A sum of squares for an Ising model with transverse fields on some sites on an open chain of six sites

Each site has a spin ½ with Pauli matrices X, Y, Z, and a string is a product of these. Enclose the lowest eigenvalue E₀ of
  (a) H = −2Z₁Z₂ − 4Z₂Z₃ − 2Z₃Z₄ − 4Z₄Z₅ − 2Z₅Z₆ − 2X₂ − 4X₃ − 3X₆
  (b) H = 3Z₁Z₂ + 3Z₂Z₃ + 3Z₃Z₄ + 3Z₄Z₅ + 3Z₅Z₆ − 2X₃ − 2X₄ − X₆
  (c) H = Z₁Z₂ + 3Z₂Z₃ + Z₃Z₄ − Z₄Z₅ − Z₅Z₆ − X₁ − X₂ − 3X₃

Bounds are rounded outwards (lower ones down, upper ones up). Unless stated otherwise, percentages come from the rounded numbers as printed.

(a) Giving each term its own lowest eigenvalue, E₀ ≥ −23. The aim is to write the energy as a constant plus squares A†A, whose means cannot be negative. In A†A, two strings with real coefficients leave a cross term only if they commute, and a relative factor i reverses that. Take
  A₁ = 4 − 2Z₁Z₂ − 2Z₂Z₃ − 2X₂ + iY₃Z₄
    A₁†A₁ = 29 − 16Z₁Z₂ − 16Z₂Z₃ − 16X₂ + 8Z₁Z₃ − 4Z₂X₃Z₄
  A₂ = 4 + 2Z₁Z₂ − 12Z₂Z₃ + 8iZ₂Y₃ − iY₃Z₄ + 4Z₂Z₄
    A₂†A₂ = 245 + 16Z₁Z₂ − 96Z₂Z₃ + 16Z₂Z₄ − 48Z₁Z₃ + 16Z₁Z₄ − 192X₃ + 24Z₂X₃Z₄ − 96Z₃Z₄
  A₃ = 4 − 2Z₅Z₆ − 3X₆
    A₃² = 29 − 16Z₅Z₆ − 24X₆
Let W = 6A₁†A₁ + A₂†A₂ + 6A₃², and compare it with the energy term by term:
operator | coefficient in W | in 48H
Z₁Z₂ | 6·(−16) + 16 = −80 | −96
Z₂Z₃ | 6·(−16) − 96 = −192 | −192
Z₃Z₄ | −96 | −96
Z₄Z₅ | 0 | −192
Z₅Z₆ | 6·(−16) = −96 | −96
X₂ | 6·(−16) = −96 | −96
X₃ | −192 | −192
X₆ | 6·(−24) = −144 | −144
Z₁Z₃ | 6·8 − 48 = 0 | 0
Z₂X₃Z₄ | 6·(−4) + 24 = 0 | 0
Z₂Z₄ | 16 | 0
Z₁Z₄ | 16 | 0
1 | 6·29 + 245 + 6·29 = 593 | 0
So 48H = W − 593 − 16Z₁Z₂ − 192Z₄Z₅ − 16Z₂Z₄ − 16Z₁Z₄. As ⟨W⟩ ≥ 0 and no string's mean exceeds 1 in size, E₀ ≥ (−593 − 16 − 192 − 16 − 16)/48 = −833/48 ≥ −17.3542.

For an upper bound, take these blocks side by side (unnormalized, with Z = 1 on ↑):
  6|↑↑↑⟩ + 2|↑↑↓⟩ + |↑↓↑⟩ + |↑↓↓⟩ on sites 1, 2 and 3, with ⟨X₂⟩ = 8/21, ⟨X₃⟩ = 13/21, ⟨Z₃⟩ = ⟨Z₂Z₃⟩ = 16/21, ⟨Z₁Z₂⟩ = 19/21
  2|↑↑↑⟩ + |↑↑↓⟩ on sites 4, 5 and 6, with ⟨Z₄⟩ = ⟨Z₄Z₅⟩ = 1, ⟨X₆⟩ = 4/5, ⟨Z₅Z₆⟩ = 3/5
A term's mean is the product of its parts' means in the blocks. This gives ⟨H⟩ = −2·(19/21) − 4·(16/21) − 2·(16/21) − 4 − 2·(3/5) − 2·(8/21) − 4·(13/21) − 3·(4/5) = −1808/105 ≤ −17.2190.

Hence −17.3542 ≤ E₀ ≤ −17.2190, a gap of 0.79% of the trial energy's depth below the spectrum's mean (at 0). Numerically (uncertified) E₀ ≈ −17.2409, so the lower bound has 84% of the slack. Of the unrounded lower bound's slack in the ground state, in shares rounded to add up, the squares in turn hold 18%, 8%, 17%, and the leftover terms 57%.

(b) Term by term, E₀ ≥ −20. Take
  A₁ = 1 − 2X₃ + 2iZ₂Y₃
    A₁†A₁ = 9 − 4X₃ + 8Z₂Z₃
  A₂ = 3 − X₃ − 3Z₃Z₅
    A₂² = 19 − 6X₃ − 18Z₃Z₅
  A₃ = 6 + 3Z₃Z₄ + 3Z₄Z₅ − 2X₄
    A₃² = 58 + 36Z₃Z₄ + 36Z₄Z₅ − 24X₄ + 18Z₃Z₅
  A₄ = 3Z₅ + 3Z₆ − iY₆
    A₄†A₄ = 19 + 18Z₅Z₆ − 6X₆
Let W = 9A₁†A₁ + 2A₂² + 2A₃² + 4A₄†A₄:
operator | in W | in 24H
Z₁Z₂ | 0 | 72
Z₂Z₃ | 9·8 = 72 | 72
Z₃Z₄ | 2·36 = 72 | 72
Z₄Z₅ | 2·36 = 72 | 72
Z₅Z₆ | 4·18 = 72 | 72
X₃ | 9·(−4) + 2·(−6) = −48 | −48
X₄ | 2·(−24) = −48 | −48
X₆ | 4·(−6) = −24 | −24
Z₃Z₅ | 2·(−18) + 2·18 = 0 | 0
1 | 9·9 + 2·19 + 2·58 + 4·19 = 311 | 0
So 24H = W − 311 + 72Z₁Z₂. Thus E₀ ≥ (−311 − 72)/24 = −383/24 ≥ −15.9584.

For an upper bound, take these blocks side by side:
  6|↑↓↑⟩ + |↑↓↓⟩ on sites 1, 2 and 3, with ⟨X₃⟩ = 12/37, ⟨Z₃⟩ = 35/37, ⟨Z₁Z₂⟩ = −1, ⟨Z₂Z₃⟩ = −35/37
  |↑↑↓⟩ + |↓↑↑⟩ + 6|↓↑↓⟩ on sites 4, 5 and 6, with ⟨X₄⟩ = ⟨X₆⟩ = 6/19, ⟨Z₄⟩ = ⟨Z₄Z₅⟩ = ⟨Z₅Z₆⟩ = −18/19
This gives ⟨H⟩ = 3·(−1) + 3·(−35/37) + 3·(35/37)·(−18/19) + 3·(−18/19) + 3·(−18/19) − 2·(12/37) − 2·(6/19) − 6/19 ≤ −15.8065.

Hence −15.9584 ≤ E₀ ≤ −15.8065, a gap of 0.96% of the trial energy's depth below the spectrum's mean (at 0). Numerically E₀ ≈ −15.8271, so the lower bound has 86% of the slack. The squares hold 39%, 3%, 55%, 3%, and the leftover terms 0%.

(c) Term by term, E₀ ≥ −12. Take
  A₁ = 5 + 6Z₂Z₃ − 2X₂ − 3iZ₂Y₃
    A₁†A₁ = 74 + 60Z₂Z₃ − 20X₂ − 36X₃ + 12Y₂Y₃
  A₂ = 6 − 8X₃ + 3iY₂Z₃ + 5iY₃Z₄
    A₂†A₂ = 134 − 96X₃ − 48Y₂Y₃ + 80Z₃Z₄
  A₃ = 3Z₁ + 2Z₂ − 2iY₁
    A₃†A₃ = 17 + 12Z₁Z₂ − 12X₁
Let W = 12A₁†A₁ + 3A₂†A₂ + 20A₃†A₃:
operator | in W | in 240H
Z₁Z₂ | 20·12 = 240 | 240
Z₂Z₃ | 12·60 = 720 | 720
Z₃Z₄ | 3·80 = 240 | 240
Z₄Z₅ | 0 | −240
Z₅Z₆ | 0 | −240
X₁ | 20·(−12) = −240 | −240
X₂ | 12·(−20) = −240 | −240
X₃ | 12·(−36) + 3·(−96) = −720 | −720
Y₂Y₃ | 12·12 + 3·(−48) = 0 | 0
1 | 12·74 + 3·134 + 20·17 = 1630 | 0
So 240H = W − 1630 − 240Z₄Z₅ − 240Z₅Z₆. Thus E₀ ≥ (−1630 − 240 − 240)/240 = −211/24 ≥ −8.7917.

For an upper bound, take these blocks side by side:
  |↑↑↑⟩ + |↑↑↓⟩ + 6|↑↓↑⟩ + 2|↑↓↓⟩ + |↓↑↑⟩ + |↓↑↓⟩ + 3|↓↓↑⟩ + |↓↓↓⟩ on sites 1, 2 and 3, with ⟨X₁⟩ = 22/27, ⟨X₂⟩ = 4/9, ⟨X₃⟩ = 17/27, ⟨Z₃⟩ = 20/27, ⟨Z₁Z₂⟩ = −5/9, ⟨Z₂Z₃⟩ = −20/27
  |↓↓↓⟩ on sites 4, 5 and 6, with ⟨Z₄⟩ = −1, ⟨Z₄Z₅⟩ = ⟨Z₅Z₆⟩ = 1
This gives ⟨H⟩ = −5/9 + 3·(−20/27) + (20/27)·(−1) − 1 − 1 − 22/27 − 4/9 − 3·(17/27) = −26/3 ≤ −8.6666.

Hence −8.7917 ≤ E₀ ≤ −8.6666, a gap of 1.4% of the trial energy's depth below the spectrum's mean (at 0). Numerically E₀ ≈ −8.6853, so the lower bound has 85% of the slack. The squares hold 29%, 32%, 39%, and the leftover terms 0%.